Stretching zero-point energy of cyclopropanone

Consider the 4 bonds to hydrogen of cyclopropanone (SMILES O=C1CC1), leaving out all other motion: 1, 2, 3 and 4 are C–H (1.096 Å, a = 1.93 Å⁻¹). With Δrᵢ a bond's extension and aᵢ its Morse parameter, let xᵢ = aᵢΔrᵢ ∈ ℝ, pᵢ = −i∂/∂xᵢ and yᵢ = 1 − exp(−xᵢ). Wilson's kinetic matrix and B3LYP/def2-SVP force constants, rounded and without couplings under 0.4%, give symmetric matrices g and f. In cm⁻¹, H = p·gp + y·fy, with

p·gp = 67.5(p₁² + p₂² + p₃² + p₄²) − 4.3(p₁p₂ + p₃p₄),
y·fy = 37000(y₁² + y₂² + y₃² + y₄²).

Bound its lowest eigenvalue E. All claims are about this model, not about experiment.

Bounds, including any figure marked "at least", are rounded outwards (lower ones down, upper ones up); within lower bounds, ε and d·η/2 are rounded up, and the bonds' energies down, while the full N is shrunk slightly. The percentages below come from the printed numbers.

Uncoupled, each bond would be a Morse oscillator with energy √(gᵢᵢfᵢᵢ) − gᵢᵢ/4, in all 4·1563.4731 = 6253.8924. Since |2gᵢⱼpᵢpⱼ| ≤ ε(gᵢᵢpᵢ² + gⱼⱼpⱼ²) for ε = |gᵢⱼ|/√(gᵢᵢgⱼⱼ), and likewise for f, paying for the cross terms leaves the shares (0.968, 0.968, 0.968, 0.968) of the gᵢᵢ and (1, 1, 1, 1) of the fᵢᵢ. So E ≥ 4·1538.52 = 6154.08, and with one quantum in bond 1 the next level is at least 9133.11.

Completing a square with any vector field F(x) gives p·gp ≥ div F − F·g⁻¹F. Take F = N(y − η) for a matrix N with diagonal d, so that div F = Σdᵢ(1 − yᵢ), and put η = f⁻¹d/2. What remains is a quadratic form, and

E ≥ tr N − d·η/2 whenever f − Nᵀg⁻¹N ⪰ 0.

For N = diag(1554.9, 1554.9, 1554.9, 1554.9) that matrix has the pivots 1150, 7.21, 1150, 7.21, and E ≥ 6219.6 − 65.35. The choice N = √(gf) makes the matrix vanish. Its trace is half the sum of the harmonic frequencies 3110.0, 3110.0, 3210.6, 3210.6, which before their rounding is at least 6320.5903. It has d = (1580.15, 1580.15, 1580.15, 1580.15) and η = (0.0214, 0.0214, 0.0214, 0.0214), whose unrounded values give d·η/2 ≤ 67.4829. A rounded version that passes the test exactly is N = [1580.14, −25.17, 0, 0; −25.17, 1580.14, 0, 0; 0, 0, 1580.14, −25.17; 0, 0, −25.17, 1580.14], which gives 6253.077.

From above, take the product of exp(−bᵢ(1 − mᵢ)xᵢ + bᵢyᵢ), with b = (23.41, 23.41, 23.41, 23.41) and means ⟨y⟩ = m = (0.0214, 0.0214, 0.0214, 0.0214). Its energy is 3092.719 (kinetic) + 3093.396 (variances) + 67.778 (m·fm). Ritz's method multiplies it by polynomials in y. Each distance below is to the best opposite bound, 6253.113184 or 6253.113185, relative to the anharmonic correction 67.4829.

method | bound | distance | time
N diagonal | ≥ 6154.25 | 147% | 20 ms
N on bonds that meet (8 entries) | ≥ 6253.1074 | 0.0086% | 20 ms
N full (16 entries) | ≥ 6253.1074 | 0.0086% | 7 ms
degree 0 (1 function) | ≤ 6253.90 | 1.2% | 20 ms
degree 2 (15 functions) | ≤ 6253.125 | 0.018% | 20 ms
degree 4 (70 functions) | ≤ 6253.113195 | 1.6×10⁻⁵% | 30 ms
degree 6 (210 functions) | ≤ 6253.113185 | 1.5×10⁻⁶% | 50 ms

Temple's inequality, with the variance 0.0007115 at degree 6 and the next level's bound 9133.11, gives E ≥ 6253.113184. That beats the full N. So 6253.113184 ≤ E ≤ 6253.113185 for cyclopropanone, and the uncoupled value is too high by at least 0.77.

Forcing some entries of N to zero, and maximizing its trace again, shows what the 3 kinds of pair with the largest |NᵢⱼNⱼᵢ| are worth; the loss is the fall in the lower bound. Couplings are relative to the geometric mean of the diagonal, and the correlation of the y's is the Ritz state's.

pairs | bonds | in g | in f | correlation | loss
(1,2) (3,4) | C–H, C–H | −0.032 | 0 | −0.016 | 99
(1,3) (2,4) | C–H, C–H | 0 | 0 | 0.000 | <0.3
(1,4) (2,3) | C–H, C–H | 0 | 0 | 0.000 | <0.3

For other masses, recalculate the full N, and the Ritz value at degree 6 with b and m adapted to the new g. A deuteron on bond 1 makes g₁₁ = 36.37 and 5840.3542 ≤ E ≤ 5840.3610.

Gaps and ratios use the printed bounds unless stated. Intermediate decimals and uncertified values are each rounded from full precision. The final lower bound is from Temple's inequality. The rounded N that is printed proves less.